A moment hierarchy for spins 1/2 and 3/2 on a tube of 5 stacked pentagons

Sites 1…10, 16…25 have spin s = 1/2; sites 11…15 have spin s = 3/2. H = Σ J Sᵢ·Sⱼ over 45 bonds:
J = 3 on 6–11, 7–12, 8–13, 9–14, 10–15, 11–16, 12–17, 13–18, 14–19, 15–20
J = 2 on the path 6–7–…–10, the path 11–12–…–15, the path 16–17–…–20, 1–6, 2–7, 3–8, 4–9, 5–10, 6–10, 11–15, 16–20, 16–21, 17–22, 18–23, 19–24, 20–25
J = 1 on 1–2, 1–5, 2–3, 3–4, 4–5, 21–22, 21–25, 22–23, 23–24, 24–25
It has 1.1×10⁹ states and 20 site symmetries. Enclose its ground-state energy E₀.

Bounds are rounded outwards (lower ones down, upper ones up). Gaps and percentages come from the printed bounds.

Luttinger–Tisza. As a matrix, J + diag(μ) ⪰ 0 for μ = 3.62 on {1…5,21…25}, 11.95 on {6…10,16…20} and 5.92 on {11…15}. Then H + ½Σ μSᵢ² is a sum of squares, and E₀ ≥ −½Σ μ s(s+1) = −½(10×3.62×0.75 + 10×11.95×0.75 + 5×5.92×3.75) ≥ −113.888. With s² instead, unentangled states have ⟨H⟩ ≥ −52.763.

Or split H into solvable pieces and their symmetry images, and add up the minima. S(A) sums the spins on the sites A:
  S₁₁·S(6,12,15,16) ≥ −(3/2)×(4 + 1) = −7.5 [5 images]
  S₆·S(1,7,11) ≥ −(1/2)×(5/2 + 1) = −1.75 [20 images]
  0.5 S₁·S(2,5) ≥ −0.5×(1/2)×(1 + 1) = −0.5 [10 images]
Pairs in several pieces get their full J: 2×0.5 = 1 on 1–2; 2×1 = 2 on 1–6, 6–7, 11–12; 3×1 = 3 on 6–11 (and pairs equivalent by symmetry). So E₀ ≥ −5×7.5 − 20×1.75 − 10×0.5 = −77.5. Luttinger–Tisza's optimum would make S₁₁·S(6,12,15,16) ≈ −9.4, below its minimum.

Matrix-product states of spin 1/2 keeping 10, 30, 100 and 300 multiplets (22 s) certify E₀ ≤ −63.628, −65.594, −66.023 and −66.068. From below, minimize ⟨H⟩ over moments that obey ⟨O†O⟩ ≥ 0 for O in a growing span of operators, and two commutator conditions that any ground state meets. Quadratics are Sᵢ·Sⱼ, Sᵢ×Sⱼ and the symmetric traceless tensors SᵢᵃSⱼᵇ (also with i = j). Gaps are relative to the best trial energy, −66.068:
  the identity and the 25 spins, which is Luttinger–Tisza with the best μ (24 moments, <0.1 s): E₀ ≥ −113.853, gap 72%
  + quadratics on the 45 bonds (209 moments, 0.2 s): E₀ ≥ −69.249, gap 4.8%
  + quadratics on 125 pairs within distance 2 (1006 moments, 2 s): E₀ ≥ −68.447, gap 3.6%
  + quadratics on all 300 pairs (2128 moments, 28 s): E₀ ≥ −67.808, gap 2.6%
  + ⟨[H, Sᵢ·Sⱼ×Sₖ]⟩ = 0 (2128 moments, 27 s): E₀ ≥ −67.748, gap 2.5%
  + ⟨[O†, [H, O]]⟩ ≥ 0 (2128 moments, 61 s): E₀ ≥ −67.466, gap 2.1%
So −2.6987 ≤ E₀/25 ≤ −2.6427. Entanglement gains at least −52.763 + 66.068 = 13.305, and the enclosure's width, 1.398, is 11% of that.

The quadratics gain 46.045 in reaching −67.808. That bound falls to −68.839 (2% of the gain lost) without Sᵢ·Sⱼ, falls to −69.151 (3% of the gain lost) without Sᵢ×Sⱼ and falls to −67.833 (under 1% of the gain lost) without the tensors.

Uncertified mean ⟨Sᵢ·Sⱼ⟩ in the last relaxation (trial state in brackets), for 135 of the 300 pairs:
  distance 1: −0.35 (−0.32) on 10 pairs like 1–2, −0.32 (−0.32) on 10 pairs like 1–6, −0.23 (−0.23) on 10 pairs like 6–7, −1.03 (−1.02) on 10 pairs like 6–11, −2.19 (−2.14) on 5 pairs like 11–12
  distance 2: 0.07 (0.07) on 10 pairs like 1–3, 0.17 (0.17) on 20 pairs like 1–7
  distance 3: −0.06 (−0.06) on 20 pairs like 1–8
  distance 4: 0.17 (0.17) on 20 pairs like 1–13
  distance 5: −0.05 (−0.06) on 20 pairs like 1–18
The pieces' gap of 17% arises as the trial state's unrounded correlations give S₁₁·S(6,12,15,16) ≈ −6.3 against −7.5, S₆·S(1,7,11) ≈ −1.57 against −1.75 and 0.5 S₁·S(2,5) ≈ −0.32 against −0.5.

With ⟨H⟩ at most the trial energy, quadratics and commutators certify that in any ground state ⟨Sᵢ·Sⱼ⟩, averaged over the 10 pairs like 6–7, is in [−0.28, −0.16], out of [−0.75, 0.25]. Likewise S(S+1) ≤ 7.2, so the total spin is at most 3/2.